Raising a lower bound a few pairs of Majorana operators at a time: one C–C π bond and one C–H σ bond of propadienone with its C1–H6 bond stretched to 1.90 Å

Propadienone (C₃H₂O, SMILES C=C=C=O, with its heavy atoms numbered from the left), with its C1–H6 bond stretched from 1.08 to 1.90 Å. Bond lengths in Å: C1–C2 1.32. We keep 4 electrons in 4 localized RHF/cc-pVDZ orbitals, and freeze the other 24. Filled in the mean field: 1 = σ(C1–H6), 2 = π(C1–C2). Empty: 3 = π*(C1–C2), 4 = σ*(C1–H6).

Let a_p and b_p remove an up and a down electron from orbital p, and E_pq = a_p†a_q + b_p†b_q. Then H = Σ h_pq E_pq + ½ Σ (pq|rs) (E_pq E_rs − δ_qr E_ps) is defined by these rounded integrals, with h_pq = h_qp and (pq|rs) = (qp|rs) = (rs|pq). Any others are set to zero. That can drop small repulsion integrals. With that and the rounding, this H is only a model of the active space. Energies are in millihartree.
h11 = −1494, h22 = −1454, h33 = −1217, h44 = −1249, h14 = −160, h23 = −101
(11|11) = 477, (11|22) = 284, (11|33) = 338, (11|44) = 473, (22|22) = 438, (22|33) = 448, (22|44) = 310, (33|33) = 509, (33|44) = 372, (44|44) = 503
(12|12) = 8, (13|13) = 16, (14|14) = 155, (23|23) = 125, (24|24) = 8, (34|34) = 17
(11|14) = 2, (11|23) = 70, (22|14) = 82, (22|23) = −29, (33|14) = 114, (33|23) = 25, (44|14) = 10, (44|23) = 71
(12|13) = 10, (12|24) = 6, (12|34) = 10, (13|24) = 9, (13|34) = 15, (14|23) = 38, (24|34) = 9

Number the spin orbitals so that c_p = a_p and c_(p+4) = b_p. Take the Majorana operators x_j = c_j† + c_j and w_j = c_j† − c_j, the second without its usual factor of i, to keep everything real. They all anticommute, and x_j† = x_j, w_j† = −w_j, x_j² = 1 and w_j² = −1. The occupation of spin orbital j is (1 − x_j w_j)/2. Then H is the average of this sum and its image under the exchange of up and down, j ↔ j + 4:
−2871.75 + 250 x1w1 − 31.5 x1w4 + 31.5 w1x4 + 263.5 x2w2 − 28.5 x2w3 + 28.5 w2x3 − 116.5 x3w3 − 67.5 x4w4 + 138 x1w1x2w2 + 30 x1w1x2w3 − 30 x1w1w2x3 + 161 x1w1x3w3 + 159 x1w1x4w4 + 119.25 x1w1x5w5 + x1w4x5w5 − w1x4x5w5 + 142 x1w1x6w6 + 35 x1w1x6w7 − 35 x1w1w6x7 + 169 x1w1x7w7 + 236.5 x1w1x8w8 + 38 x1x2w2w4 + 14.5 x1x2w3w4 − 14 x1w2x3w4 − 0.5 x1w2w3x4 + 2 x1w2x5w6 + 5 x1w3x5w6 − 4 x1w2w5x6 − 5 w1x3x5w6 + 3 x1w2x6w8 − 3 x1w2w6x8 + 5 x1w2x7w8 − 5 x1w2w7x8 + 49.5 x1x3w3w4 + 4 x1w3x5w7 − 5 x1w3w5x6 − 8 x1w3w5x7 + 4.5 x1w3x6w8 − 4.5 x1w3w6x8 + 7.5 x1w3x7w8 − 7.5 x1w3w7x8 + 38.75 x1w4x5w8 − 77.5 x1w4w5x8 + 41 x1w4x6w6 + 19 x1w4x6w7 − 19 x1w4w6x7 + 57 x1w4x7w7 + 5 x1w4x8w8 − 38 w1x2w2x4 − 0.5 w1x2x3w4 − 14 w1x2w3x4 + 2 w1x2w5x6 + 5 w1x3w5x6 − 3 w1x2x6w8 + 3 w1x2w6x8 − 5 w1x2x7w8 + 5 w1x2w7x8 + 14.5 w1w2x3x4 − 49.5 w1x3w3x4 + 4 w1x3w5x7 − 4.5 w1x3x6w8 + 4.5 w1x3w6x8 − 7.5 w1x3x7w8 + 7.5 w1x3w7x8 + 38.75 w1x4w5x8 − 41 w1x4x6w6 − 19 w1x4x6w7 + 19 w1x4w6x7 − 57 w1x4x7w7 − 5 w1x4x8w8 + 161.5 x2w2x3w3 + 151 x2w2x4w4 + 109.5 x2w2x6w6 − 14.5 x2w3x6w6 + 14.5 w2x3x6w6 + 224 x2w2x7w7 + 155 x2w2x8w8 + 31 x2w3x4w4 + 31.25 x2w3x6w7 − 62.5 x2w3w6x7 + 12.5 x2w3x7w7 + 35.5 x2w3x8w8 + 2 x2w4x6w8 − 4 x2w4w6x8 + 4.5 x2w4x7w8 − 4.5 x2w4w7x8 − 31 w2x3x4w4 + 31.25 w2x3w6x7 − 12.5 w2x3x7w7 − 35.5 w2x3x8w8 + 2 w2x4w6x8 − 4.5 w2x4x7w8 + 4.5 w2x4w7x8 + 177.5 x3w3x4w4 + 127.25 x3w3x7w7 + 186 x3w3x8w8 + 4.25 x3w4x7w8 − 8.5 x3w4w7x8 + 4.25 w3x4w7x8 + 125.75 x4w4x8w8

E₀ is the lowest energy of this finite-basis H for N↑ = 2 up and N↓ = 2 down electrons. ⟨H⟩ is linear in the moments, the expectation values of products of Majorana operators. As H is real, we can take the state to be real. Then products that are minus their own adjoint have moment zero, and so do those that change N↑ by an odd number. We also average the state over the exchange, so that images have the same moment. Minimizing ⟨H⟩ over all values of the moments that meet a chosen set of necessary conditions is a semidefinite program, and gives a lower bound (the moment or sum-of-squares hierarchy, or bootstrap).

The conditions that we impose are:
- Box bounds: every moment is within ±1.
- The square O†O has ⟨O†O⟩ ≥ 0 for every real combination O of the operators in a chosen basis, so that their moment matrix ⟨A†B⟩ is positive semidefinite. The basis can hold 1 and any product of two Majorana operators. The matrix has two blocks: mixed, for those that change N↑ by one, and same-spin, for the others. A moment enters the program when it first appears in H or in a condition, so a larger basis can bring new unknowns. So we test a candidate on the known part of its matrix, leaving out the operators whose products with it are new moments.
- Sum rules: ⟨(2N↑ − 4)P⟩ = ⟨(2N↓ − 4)P⟩ = 0 for every operator P that the basis can hold, where 2N↑ = 4 − x1w1 − x2w2 − x3w3 − x4w4 and 2N↓ = 4 − x5w5 − x6w6 − x7w7 − x8w8.

This H is small enough to diagonalize, so we do that first. To make a trial state, we take the main kets of the exact lowest state, and optimize and round their amplitudes. This trial state, which we don't normalize, gives an upper bound. Its kets give the occupations of the spin orbitals, whose creators stand in that order.
ψ = 200|11001100⟩ − 46|01010101⟩ − 33|10101010⟩ + 8|00110011⟩ + 7|01011010⟩ + 7|10100101⟩ + 6|10010110⟩ + 6|01101001⟩ + 4|10101100⟩ + 4|11001010⟩ + 2|00111100⟩ − 2|01100110⟩ + 2|11000011⟩ − |00111010⟩ − |10100011⟩
Its energy is U ≈ −3921.318, and its correlation energy, counted from its first ket, is 60. By the gap we mean U minus the lower bound, and by a gain or loss a rise or fall of the lower bound. We also use E₀ to judge our progress and decide when to stop.

We start with these operators in the basis:
Block same-spin: 1, x1w1, x1x2, x1w2, x1x3, x1w3, x1x4, x1w4, w1x2, w1w2, w1x3, w1w3, w1x4, w1w4, x2w2, x2x3, x2w3, x2x4, x2w4, w2x3, w2w3, w2x4, w2w4, x3w3, x3x4, x3w4, w3x4, w3w4, x4w4
The bound is then −5036.

At each step we look for single operators or small groups that would rule out the current minimizer, and shortlist them, mainly by cheap estimates that use ψ. We try each candidate by solving again, and keep the one that raises the bound most per operator. Those that we show or work through are picked afterwards: the winner, and a sample that favours large gains and violations. Choices are made before rounding, and ties or very near ties are broken arbitrarily. Gains, losses and computed bounds follow from the rounded gaps, so a very small gain or loss shows as zero. Moments, matrix entries, weights and other diagnostics are each rounded from unrounded values, so they can disagree in the last digits, or show as zero when small. Numbers are computed in floating point unless they are called proved. Proved bounds are rounded outwards, and the windows between them come from the printed numbers, as do percentages. By the minimizer we mean the optimal moments, taken near their analytic centre if they aren't unique.

In tables, O combines the new operators, and perhaps some already in the basis, so that its square has a negative average at the minimizer.

Steps 1 to 4, showing only what we keep:
step | gap | add | O | ⟨O†O⟩ | in ψ | gain
1 | 1115 | x6w6 | x1w1 − x6w6 − 0.6 x2w2 + 0.6 x4w4 | −3.4 | 1.6 | 313
2 | 802 | x7w7 | x7w7 + 0.9 x6w6 − 0.8 x1w1 + 0.6 x1w4 | −3.5 | 1.1 | 311
3 | 491 | x5w8 | x5w8 − 0.6 x1w1 − 0.6 w1x4 + 0.6 x2w3 | −1.6 | 1.5 | 136
4 | 355 | x6w7 | x6w7 − 0.6 w1x4 − 0.6 w2x3 + 0.6 x4w4 | −1.6 | 1.6 | 101

The dual solution is a certificate: it writes ⟨H⟩ as the bound plus nonnegative terms, such as weighted squares. A term's slack is its value in ψ, so the slacks add up to the gap and show where the bound, or ψ, falls short. In a tight certificate, an operator's square can therefore have a large weight only if the operator nearly annihilates ψ. A certificate's split into squares isn't unique, so squares that we quote in different places can come from different splits.

Step 5. The gap is 253.9. We try 22 candidates, and show 12.
(a) The minimizer has ⟨x1w1x5w5⟩ = −1 (0.99 in ψ) and ⟨x1w1⟩ = −0.94. For O = x1x5 + x1w5 + w1w5,
⟨O†O⟩ = 3 + 4⟨x1w1⟩ + 2⟨x1w1x5w5⟩ = 3.00 − 3.76 − 2.00 = −2.76, against 1.4 in ψ.
Adding x1x5, x1w5 and w1w5 would constrain ⟨x1w1x5w5⟩, whose box-bound term has slack 15. They gain 14.6.
(b) The minimizer has ⟨w1x4x5w5⟩ = −1 (0.00 in ψ; coefficient −1 in ⟨H⟩, counting every term with this moment), ⟨w1x4w6x7⟩ = −1 (−0.06 in ψ; coefficient 19 in ⟨H⟩), ⟨w1x4w5x8⟩ = −1 (−0.43 in ψ; coefficient 38.75 in ⟨H⟩), ⟨x1w1w2x3⟩ = −0.06 and ⟨w1w2x3x4⟩ = −0.03. For O = w5x8 + 0.6 x1w1 + 0.6 w1x4 + 0.6 w2x3,
⟨O†O⟩ = 2.08 + 1.2⟨w1x4x5w5⟩ + 1.2⟨w1x4w5x8⟩ + 1.2⟨w1x4w6x7⟩ + 0.72⟨x1w1w2x3⟩ + 0.72⟨w1w2x3x4⟩ = 2.08 − 1.20 − 1.20 − 1.20 − 0.04 − 0.02 = −1.58, against 1.5 in ψ.
Adding w5x8 would bring in 8 new moments, and constrain ⟨w1x4w5x8⟩, ⟨w1x4w6x7⟩ and ⟨w1x4x8w8⟩, whose box-bound terms have slack 22 + 18 + 4 = 44. It gains 45.2.
Gains from other candidates: x5w5 → 19.3; x5w6 → 28.8; x5w6 and w5x6 → 59.0; x5w7 → 41.8; x5w7 and x7w8 → 78.8; w5x7 → 41.7; w6x7 → 39.7; x7w8 and w7x8 → 83.6; w7x8 → 41.7; x8w8 → 19.3.
We keep w5x8. The new certificate has w5x8 in the square of w1x4 − x1w4 − 0.88 w1w4 + 0.47 w5x8 + …, with weight 41, and its cross terms with w5x8 supply all of the coefficient 38.75 of ⟨w1x4w5x8⟩ in ⟨H⟩.

Step 6. The gap is 208.7. We try 21 candidates, and show 12.
Terms with most slack, taking at most one from each block: 31(1 + ⟨w2x3w6x7⟩) has 21; 6.6(1 + ⟨x1w1x5w5⟩) has 13; 8.5(1 − ⟨x3w4w7x8⟩) has 9.
(a) The minimizer has ⟨x1w2w7x8⟩ = 1 (0.02 in ψ; coefficient −5 in ⟨H⟩), ⟨w1x2w7x8⟩ = −1 (−0.02 in ψ; coefficient 5 in ⟨H⟩) and ⟨x1w1x2w2⟩ = 0.88. For O = x1w2 − w1x2 − w7x8,
⟨O†O⟩ = 3 − 2⟨x1w1x2w2⟩ − 2⟨x1w2w7x8⟩ + 2⟨w1x2w7x8⟩ = 3.00 − 1.76 − 2.00 − 2.00 = −2.76, against 1.2 in ψ.
Adding w7x8 would bring in the new moment ⟨w2x3w7x8⟩, and constrain ⟨x3w4w7x8⟩, ⟨x1w3w7x8⟩, ⟨w1x3w7x8⟩, ⟨x1w2w7x8⟩ and 4 more, whose box-bound terms have slack 9 + 7 + 7 + 5 + 18 = 46. It gains 42.0.
(b) The minimizer has ⟨x1w3x5w6⟩ = −1 (0.00 in ψ; coefficient 5 in ⟨H⟩) and ⟨x1w3w5x6⟩ = 1 (0.00 in ψ; coefficient −5 in ⟨H⟩). For O = x1w2 − w1x2 + x5w7,
⟨O†O⟩ = 3 − 2⟨x1w1x2w2⟩ + 2⟨x1w3x5w6⟩ − 2⟨x1w3w5x6⟩ = 3.00 − 1.76 − 2.00 − 2.00 = −2.76, against 1.3 in ψ.
Adding x5w7 would bring in the new moment ⟨x1w3w6x7⟩, and constrain ⟨x1w3w5x7⟩, ⟨x1w3x7w8⟩, ⟨x1w3w7x8⟩, ⟨x1w3x5w6⟩ and 4 more, whose box-bound terms have slack 8 + 7 + 7 + 5 + 17 = 44. It gains 42.0.
Gains from other candidates: x5w6 and w5x6 → 58.8; x5w7, x7w8 and w7x8 → 111.9; w5x7 → 41.9; w5x7, x7w8 and w7x8 → 111.8; w6x7 → 22.2; w6w7 → 0.3; w6x8 → 27.2; x7w8 → 41.9; x8w8 → 14.2; x1x5, x1w5 and w1w5 → 13.3.
We keep w7x8. The new certificate has w7x8 in the square of x3w4 + 0.88 x1w3 − 0.88 w1x3 − 0.64 w7x8 + …, with weight 6.6, and its cross terms with w7x8 supply all of the coefficient −8.5 of ⟨x3w4w7x8⟩ in ⟨H⟩.

Step 7. The gap is 166.7. We try 22 candidates, and show 10.
(a) The minimizer has ⟨w1x3x5w6⟩ = 1 (0.00 in ψ; coefficient −5 in ⟨H⟩), ⟨w1x3w5x6⟩ = −1 (0.00 in ψ; coefficient 5 in ⟨H⟩) and ⟨x1w1x2w2⟩ = 0.93. For O = x1w2 − w1x2 − w5x7,
⟨O†O⟩ = 3 − 2⟨x1w1x2w2⟩ − 2⟨w1x3x5w6⟩ + 2⟨w1x3w5x6⟩ = 3.00 − 1.86 − 2.00 − 2.00 = −2.86, against 1.3 in ψ.
Adding w5x7 would bring in the new moment ⟨w1x3w6x7⟩, and constrain ⟨x1w3w5x7⟩, ⟨w1x3x7w8⟩, ⟨w1x3x5w6⟩, ⟨w1x3w5x6⟩ and 3 more, whose box-bound terms have slack 8 + 7 + 5 + 5 + 12 = 37. It gains 37.1.
(b) The minimizer has ⟨x1w2x7w8⟩ = −1 (−0.02 in ψ; coefficient 5 in ⟨H⟩) and ⟨w1x2x7w8⟩ = 1 (0.02 in ψ; coefficient −5 in ⟨H⟩). For O = x1w2 − w1x2 + x7w8,
⟨O†O⟩ = 3 − 2⟨x1w1x2w2⟩ + 2⟨x1w2x7w8⟩ − 2⟨w1x2x7w8⟩ = 3.00 − 1.86 − 2.00 − 2.00 = −2.86, against 1.2 in ψ.
Adding x7w8 would bring in the new moment ⟨w2x3x7w8⟩, and constrain ⟨x1w3x7w8⟩, ⟨w1x3x7w8⟩, ⟨x1w2x7w8⟩, ⟨w1x2x7w8⟩ and 3 more, whose box-bound terms have slack 7 + 7 + 5 + 5 + 13 = 37. It gains 41.3.
Gains from other candidates: x5w6 and w5x6 → 49.8; x5w6, w5x6 and x7w8 → 81.5; x5w7 → 37.4; w5x6 → 25.5; x6w8 → 24.3; w6x7 → 21.0; x8w8 → 14.0; x1x5, x1w5 and w1x5 → 13.3.
We keep x7w8. To see why x7w8 and w7x8 go together, note that x7w8|11001100⟩ = w7x8|11001100⟩. So this ket of ψ is annihilated by x7w8 − w7x8. Its square averages to 0.31 in ψ, against 1.0 for x7w8 alone. The new certificate has x7w8 in the square of x7w8 − w7x8 + 0.78 x1w3 − 0.78 w1x3 + …, with weight 4.8, and its cross terms with x7w8 supply all of the coefficient −7.5 of ⟨w1x3x7w8⟩ in ⟨H⟩.

Step 8. The gap is 125.4. We try 20 candidates, and show 9.
Terms with most slack: 31(1 + ⟨w2x3w6x7⟩) has 21; 6.4(1 + ⟨x1w1x5w5⟩) has 13.
(a) The minimizer has ⟨x1w3x5w6⟩ = −1 (0.00 in ψ; coefficient 5 in ⟨H⟩), ⟨x1w3w5x6⟩ = 1 (0.00 in ψ; coefficient −5 in ⟨H⟩) and ⟨x1w1x2w2⟩ = 0.90. For O = x1w2 − w1x2 + x5w7,
⟨O†O⟩ = 3 − 2⟨x1w1x2w2⟩ + 2⟨x1w3x5w6⟩ − 2⟨x1w3w5x6⟩ = 3.00 − 1.80 − 2.00 − 2.00 = −2.80, against 1.3 in ψ.
Adding x5w7 would bring in the new moment ⟨x1w3w6x7⟩, and constrain ⟨x1w3w5x7⟩, ⟨x1w3x5w6⟩, ⟨x1w3w5x6⟩, ⟨x1w3x6w8⟩ and 2 more, whose box-bound terms have slack 8 + 5 + 5 + 4 + 8 = 30. It gains 28.6.
(b) The minimizer has ⟨x1w2w5x6⟩ = 1 (−0.01 in ψ; coefficient −4 in ⟨H⟩), ⟨x1w2x5w6⟩ = −1 (0.01 in ψ; coefficient 2 in ⟨H⟩) and ⟨w1x2w5x6⟩ = −1 (0.01 in ψ; coefficient 2 in ⟨H⟩). For O = x1w2 − w1x2 + x5w6 − w5x6,
⟨O†O⟩ = 4 − 4⟨x1w1x2w2⟩ + 2⟨x1w2x5w6⟩ − 4⟨x1w2w5x6⟩ + 2⟨w1x2w5x6⟩ = 4.00 − 3.60 − 2.00 − 4.00 − 2.00 = −7.60, against 0.68 in ψ.
Adding x5w6 and w5x6 would bring in the new moments ⟨x1w2w6x7⟩ and ⟨w1x2w6x7⟩, and constrain ⟨x1w3x5w6⟩, ⟨w1x3x5w6⟩, ⟨x1w3w5x6⟩, ⟨w1x3w5x6⟩ and 7 more, whose box-bound terms have slack 5 + 5 + 5 + 5 + 20 = 40. They gain 40.2, and separately they gain 20.4 and 20.4.
Gains from other candidates: x5w5 → 13.9; x5w6 → 20.4; w5x6 → 20.4; w5x7 → 28.5; w6x7 → 21.7; x8w8 → 13.9; x1x5, x1w5 and w1x5 → 13.1.
We keep x5w7.

Step 9. The gap is 96.8. We try 19 candidates.
The off-diagonal moments that lower the minimizer's energy most, relative to ψ, are ⟨w2x3x8w8⟩ = 1 (0.03 in ψ; coefficient −35.5 in ⟨H⟩), ⟨w2x3w6x7⟩ = −1 (−0.32 in ψ; coefficient 31.25 in ⟨H⟩) and ⟨w1x3x5w6⟩ = 1 (0.00 in ψ; coefficient −5 in ⟨H⟩).
As a check, we then solve for each operator not yet in block same-spin, with these gains: x5w5 → 13.9; x5x6 → 0.0; x5w6 → 16.1; x5x7 → 0.0; x5x8 → 0.2; w5x6 → 16.1; w5w6 → 0.0; w5x7 → 20.4; w5w7 → 0.0; w5w8 → 0.2; x6x7 → 0.1; x6x8 → 0.0; x6w8 → 15.7; w6x7 → 21.2; w6w7 → 0.1; w6x8 → 15.5; w6w8 → 0.0; x7x8 → 0.0; w7w8 → 0.0; x8w8 → 13.9.
The best of these is also the best of our candidates. We keep w6x7. Note that w6x7|11001100⟩ = −x6w7|11001100⟩. So this ket of ψ is annihilated by w6x7 + x6w7. Its square averages to 0.007 in ψ, against 1.0 for w6x7 alone. The new certificate has w6x7 in the square of w6x7 + 0.98 w2x3 + 0.91 x6w7 + 0.77 x2w3 + …, with weight 16, and its cross terms with w6x7 supply all of the coefficient 31.25 of ⟨w2x3w6x7⟩ in ⟨H⟩.

Step 10. The gap is 75.6. We try 17 candidates, and show 9.
Terms with most slack: 6.8(1 + ⟨x1w1x5w5⟩) has 14; 5.0(1 − ⟨w1x3x5w6⟩) has 5; 5.0(1 + ⟨w1x3w5x6⟩) has 5.
add | O | ⟨O†O⟩ | in ψ | gain
x5w5 | x1w1 + x5w5 + 1 | −2.6 | 1.4 | 13.2
x5w6 | x1w2 − w1x2 + x5w6 | −2.9 | 1.3 | 15.9
x5w6, w5x6 | x1w2 − w1x2 + x5w6 − w5x6 | −7.7 | 0.68 | 30.2
x5w6, w5x6, w5x7 | x1w2 − w1x2 + 0.9 x5w6 − 0.9 w5x6 − 0.6 w5x7 | −9.0 | 0.94 | 40.0
x5w6, w5x6, w6x8 | x1w2 − w1x2 + 0.9 x5w6 − 0.9 w5x6 − 0.6 w6x8 | −9.0 | 1.0 | 39.4
w5x6 | x1w2 − w1x2 − w5x6 | −2.9 | 1.3 | 16.0
w5x7 | x1w2 − w1x2 − w5x7 | −2.9 | 1.3 | 19.9
x8w8 | x4w4 + x8w8 − 1 | −2.6 | 1.4 | 13.2
x1x5, x1w5, w1w5 | x1x5 + x1w5 + w1w5 | −2.6 | 1.4 | 13.1
We keep w5x7.

Step 11. The gap is 55.7. We try 18 candidates, and show 10.
Off the diagonal, the energy is lowered most by ⟨x2w3w6x7⟩ = 0.40 (0.32 in ψ; coefficient −62.5 in ⟨H⟩), ⟨x1w2w5x6⟩ = 1 (−0.01 in ψ; coefficient −4 in ⟨H⟩), ⟨x2w4w6x8⟩ = 1 (0.00 in ψ; coefficient −4 in ⟨H⟩) and ⟨x1w2x6w8⟩ = −1 (0.00 in ψ; coefficient 3 in ⟨H⟩).
add | O | ⟨O†O⟩ | in ψ | gain
x5w5 | x1w1 + x5w5 + 1 | −2.6 | 1.4 | 13.2
x5w6 | x1w2 − w1x2 + x5w6 | −2.9 | 1.3 | 11.3
x5w6, w5x6 | x1w2 − w1x2 + x5w6 − w5x6 | −7.8 | 0.68 | 20.1
x5w6, w5x6, x6w8 | x1w2 − w1x2 + 0.9 x5w6 − 0.9 w5x6 + 0.6 x6w8 | −9.0 | 1.0 | 26.6
x5w6, x6w8 | x1w2 − w1x2 + 0.8 x5w6 + 0.8 x6w8 | −5.0 | 1.6 | 20.6
w5x6 | x1w2 − w1x2 − w5x6 | −2.9 | 1.3 | 11.3
w5x6, w6x8 | x1w2 − w1x2 − 0.8 w5x6 − 0.8 w6x8 | −5.0 | 1.6 | 20.6
x6w8 | x1w2 − w1x2 + x6w8 | −2.9 | 1.3 | 12.3
x8w8 | x1w1 − x8w8 + 1 | −2.6 | 1.4 | 13.2
x1x5, x1w5, w1w5 | x1x5 + x1w5 + w1w5 | −2.6 | 1.4 | 13.2
We keep x5w5. Note that x5w5|11001100⟩ = −|11001100⟩. So this ket of ψ is annihilated by x5w5 + 1. Its square averages to 0.21 in ψ, against 1.0 for x5w5 alone. The new certificate has x5w5 in the square of x5w5 + 0.66 x1w1 + 0.34 x6w6 + 2.14 + …, with weight 4.2.

Step 12. The gap is 42.5. We try 13 candidates, and show 9.
Terms with most slack: the square of x1w2 − w1x2 + 0.9 x2w4 − 0.9 w2x4 + … with weight 5.2 has 5; 4.0(1 − ⟨x1w2w5x6⟩) has 4.0; 4.0(1 − ⟨x2w4w6x8⟩) has 4.0.
(a) The minimizer has ⟨x1w2x6w8⟩ = −1 (0.00 in ψ; coefficient 3 in ⟨H⟩), ⟨w1x2x6w8⟩ = 1 (0.00 in ψ; coefficient −3 in ⟨H⟩) and ⟨x1w1x2w2⟩ = 0.93. For O = x1w2 − w1x2 + x6w8,
⟨O†O⟩ = 3 − 2⟨x1w1x2w2⟩ + 2⟨x1w2x6w8⟩ − 2⟨w1x2x6w8⟩ = 3.00 − 1.86 − 2.00 − 2.00 = −2.86, against 1.3 in ψ.
Adding x6w8 would constrain ⟨x2w4w6x8⟩, ⟨x1w2x6w8⟩, ⟨w1x2x6w8⟩ and ⟨x2w4x6w8⟩, whose box-bound terms have slack 4.0 + 3.0 + 3.0 + 2.0 = 12.0. It gains 12.4.
(b) The minimizer has ⟨x1w2w5x6⟩ = 1 (−0.01 in ψ; coefficient −4 in ⟨H⟩) and ⟨x2w2⟩ = −0.91. For O = w1w6 + 0.7 w1x6 + 0.7 x2x5,
⟨O†O⟩ = 1.98 + 1.4⟨x2w2⟩ − 1.4⟨x1w2w5x6⟩ = 1.98 − 1.27 − 1.40 = −0.69, against 0.67 in ψ.
Adding w1x6, w1w6 and x2x5 would constrain ⟨x1w2w5x6⟩, whose box-bound term has slack 4.0. They gain 2.4.
Gains from other candidates: x5w6 → 11.4; x5w6 and w5x6 → 20.2; x5w6, w5x6 and x6w8 → 26.8; x5w6 and x6w8 → 20.6; w5x6 → 11.4; w5x6 and w6x8 → 20.6; w6x8 → 12.4.
We keep x6w8.

Step 13. The gap is 30.1. We try 12 candidates.
Terms with most slack: the square of x1w2 − w1x2 − 0.87 w2x4 − 0.8 x1x3 + … with weight 7.2 has 5; 4.0(1 − ⟨x1w2w5x6⟩) has 4.0; 3.0(1 − ⟨x1w2w6x8⟩) has 3.0.
Off the diagonal, the energy is lowered most by ⟨x2w3w6x7⟩ = 0.40 (0.32 in ψ; coefficient −62.5 in ⟨H⟩), ⟨x1w4w5x8⟩ = 0.49 (0.43 in ψ; coefficient −77.5 in ⟨H⟩) and ⟨x1w2w5x6⟩ = 1 (−0.01 in ψ; coefficient −4 in ⟨H⟩).
As a check, we then solve for each operator not yet in block same-spin, with these gains: x5x6 → 0.0; x5w6 → 8.2; x5x7 → 0.1; x5x8 → 0.0; w5x6 → 8.3; w5w6 → 0.0; w5w7 → 0.2; w5w8 → 0.0; x6x7 → 0.0; x6x8 → 0.0; w6w7 → 0.0; w6x8 → 7.7; w6w8 → 0.1; x7x8 → 0.0; w7w8 → 0.0; x8w8 → 0.0.
The best of these is also the best of our candidates. We keep w5x6.

Step 14. The gap is 21.78. We try 14 candidates, and show 6.
Off the diagonal, the energy is lowered most by ⟨x2w3w6x7⟩ = 0.40 (0.32 in ψ; coefficient −62.5 in ⟨H⟩), ⟨x1w4w5x8⟩ = 0.49 (0.43 in ψ; coefficient −77.5 in ⟨H⟩) and ⟨x1w2w6x8⟩ = 1 (0.00 in ψ; coefficient −3 in ⟨H⟩).
add | O | ⟨O†O⟩ | in ψ | gain
x5w6 | x5w6 − 0.7 w5x6 + 0.6 x1w2 − 0.6 w2x4 | −1.9 | 1.0 | 6.06
w6x8 | w6x8 − 0.8 x1w2 + 0.7 x6w8 | −1.0 | 0.94 | 4.69
x1w6, x2x8, w2x8 | w2x8 + 0.7 x1w6 + 0.7 x2x8 | −0.70 | 0.66 | 1.77
x1x8, w2x6, w2w6 | w2w6 + 0.7 x1x8 + 0.7 w2x6 | −0.70 | 0.66 | 1.77
x2x5, w2x5, x4w6 | w2x5 + 0.7 x2x5 + 0.7 x4w6 | −0.70 | 0.66 | 1.77
w2x5, x4x6, x4w6 | x4w6 + 0.7 w2x5 + 0.7 x4x6 | −0.70 | 0.66 | 1.77
We keep x5w6. Note that x5w6|11001100⟩ = w5x6|11001100⟩. So this ket of ψ is annihilated by x5w6 − w5x6. Its square averages to 0.31 in ψ, against 1.0 for x5w6 alone.

If a square averages to −v at the minimizer, forcing it up to zero should raise the bound by about kv²/2, where k is its stiffness. A new operator often gains more than that, since it allows other squares too. One extra solve gives the stiffness of every square: 1/k = gᵀ(∇²Φ)⁻¹g, where g is the gradient of that average with respect to the independent moments, and Φ = −μ Σ log det is the interior-point solver's barrier, summed over the blocks and scalar inequalities, at the central path's point with μ = gap/200. These estimates can be a poor guide, so we leave them out at steps where box bounds account for much of the gap.

Step 15. The gap is 15.72. We try 14 candidates, and show 7.
Terms with most slack: the square of x1x3 + 0.91 w2x4 + 0.9 x2x4 + 0.84 w1x3 + … with weight 7.5 has 4.2; 2.0(1 + ⟨w2x4w6x8⟩) has 2.0.
Off the diagonal, the energy is lowered most by ⟨x2w3w6x7⟩ = 0.40 (0.32 in ψ; coefficient −62.5 in ⟨H⟩), ⟨x1w4w5x8⟩ = 0.49 (0.43 in ψ; coefficient −77.5 in ⟨H⟩) and ⟨x2w3x6w7⟩ = −0.40 (−0.32 in ψ; coefficient 31.25 in ⟨H⟩).
add | lowest eigenvector of the enlarged matrix | eigenvalue −v | eigenvector's square in ψ | k | kv²/2 | gain
x5x7, w5w7 | 0.5 w5x7 + 0.4 w2x4 − 0.4 w5w7 + 0.4 x2w4 + … | −0.024 | 0.12 | 75 | 0.02 | 0.03
x5x7, w5w7, x6x8 | 0.5 w5x7 + 0.4 x2w4 − 0.4 w5w7 + 0.4 w2x4 + … | −0.027 | 0.13 | 57 | 0.02 | 0.03
w6x8 | 0.7 w2x4 + 0.6 w6x8 + 0.3 x6w8 + 0.2 x2x4 + … | −0.51 | 0.21 | 19 | 2.5 | 1.40
w6w8 | 0.5 x6w8 + 0.5 x2w4 + 0.5 w6w8 + 0.3 w2x4 + … | −0.014 | 0.11 | 49 | <0.01 | 0.02
x2x8, w2x8, x4w6 | 0.7 w2x8 + 0.5 x4w6 + 0.5 x2x8 | −0.36 | 0.36 | 96 | 6.2 | 1.19
w2x6, w2w6, x4x8 | 0.7 w2w6 + 0.5 x4x8 + 0.5 w2x6 | −0.36 | 0.36 | 96 | 6.2 | 1.19
w2x8, w2w8, x4w6 | 0.7 w2x8 + 0.5 x4w6 − 0.5 w2w8 | −0.33 | 0.41 | 91 | 5.0 | 1.02
We keep w6x8.

Step 16. The gap is 14.32.
We find no single operator or small group that rules out the minimizer.
A larger group can help where its members can't. So when progress is slow, we may also add many of a block's operators at once, and repeatedly drop those that the certificate needs least. Of the groups along the way that are small enough for one step (never over 14) and keep over 15% of the gain that the pruning starts with, we take the one that gains most per operator. Blocks that lack fewer than four operators are left out. A dash means that the operators added gain too little to be worth pruning, or that pruning left no such group. In block mixed the pruning starts from only 40 of the missing operators.
block | missing operators | gain from all | group left by pruning | its gain | per operator
same-spin | 13 | 0.00 | – | – | –
mixed | 64 | 10.78 | x1x5, x1w5, w1x5, w1w5, x2x6, w2x6, w2w6, x3x7, x3w7 | 6.24 | 0.69
We keep x1x5, x1w5, w1x5, w1w5, x2x6, w2x6, w2w6, x3x7 and x3w7.

Step 17. The gap is 8.08. We try 30 candidates, and show 11.
Terms with most slack: the square of w1x3 − 0.96 w1w3 − 0.89 x1w3 + 0.84 x1x3 + … with weight 5.1 has 2.8; the square of w1x5 + 0.98 w1w5 + 0.97 x1x5 + 0.97 x1w5 + … with weight 2.3 has 1.9.
The minimizer has ⟨x3w4x7w8⟩ = −0.30 (0.01 in ψ; coefficient 4.25 in ⟨H⟩), ⟨x3w3⟩ = 0.931, ⟨x2x3x6x7⟩ = −0.33 and ⟨x2w4x6w8⟩ = −0.22. For O = x3x7 − 0.9 x3w7 + 0.4 x2x6 + 0.4 w4w8,
⟨O†O⟩ = 2.13 − 1.8⟨x3w3⟩ + 0.8⟨x2x3x6x7⟩ + 0.8⟨x3w4x7w8⟩ + 0.32⟨x2w4x6w8⟩ = 2.130 − 1.676 − 0.264 − 0.240 − 0.070 = −0.120, against 0.18 in ψ.
Adding w4w8 would bring in the new moments ⟨w1w4w5w8⟩ and ⟨w2w4w6w8⟩, and give the enlarged matrix the lowest eigenvalue −0.15, whose eigenvector's square has stiffness 6.6, which suggests a gain of 0.07. It gains 2.26.
Gains from other candidates: x5x6 → 0.02; w5w6 → 0.02; x6x7 → 0.28; x2x7 and x2w7 → 0.22; x2w7 and w2w7 → 0.27; w2x7 and w2w7 → 0.26; x3w6 → 0.17; w3w6 → 0.13; w3w7 → 0.37; w4x8 → 2.15.
We keep w4w8.

With 25 operators added, the bound is −3927.14 and the gap is 5.82. We stop here to keep the program small.

Gains from completing one block: same-spin → 0.40; mixed → 2.28.
Putting every allowed operator into the basis would leave a gap of 2.088.

To see which of the first 16 choices still matter, we take each out of the final basis in turn:
operators | gain when added | loss if removed now
x6w6 | 313 | 41.3
x7w7 | 311 | 33.9
x5w8 | 136 | 0.63
x6w7 | 101 | 21.76
w5x8 | 45.2 | 23.40
w7x8 | 42.0 | 6.88
x7w8 | 41.3 | 3.20
x5w7 | 28.6 | 3.80
w6x7 | 21.2 | 0.57
w5x7 | 19.9 | 0.24
x5w5 | 13.2 | 0.55
x6w8 | 12.4 | 0.26
w5x6 | 8.3 | 1.03
x5w6 | 6.06 | 1.02
w6x8 | 1.40 | 2.09
x1x5, x1w5, w1x5, w1w5, x2x6, w2x6, w2w6, x3x7, x3w7 | 6.24 | 8.50

The sum-of-squares certificate for the conditions that we chose, rounded to rational numbers and verified in exact arithmetic, proves E₀ ≥ −3927.14. These are some of its main squares:
weight | operator | slack
61 | x1w4 + 0.52 w1w4 − 0.49 w5x8 − 0.48 x1x4 + … | 0.4
52 | w1x4 + 0.47 x1x4 − 0.41 w1w4 + 0.3 w5x8 + … | 0.3
43 | w2x6 + 0.48 x2x6 + 0.47 w2w6 + 0.32 x3w7 + … | 0.3
38 | x1x5 + 0.46 w1x5 + 0.44 w4w8 + 0.42 x1w5 + … | 0.3
37 | x2w3 − 0.84 x2x3 + 0.83 w2w3 − 0.79 w2x3 + … | 0.3
23 | x5w8 + w5x8 + 0.12 x7w7 − 0.12 x4w4 + … | 0.2
Note that x1w4|11001100⟩ = −w1w4|11001100⟩. So this ket of ψ is annihilated by x1w4 + w1w4. Its square averages to 0.21 in ψ, against 1.0 for x1w4 alone.

With the trial state, we have proved −3927.14 ≤ E₀ ≤ −3921.31, a window of 5.83, or 10% of ψ's correlation energy. Our earlier diagonalization gave E₀ ≈ −3921.38, so the lower bound is off by 5.76 and the upper by 0.07.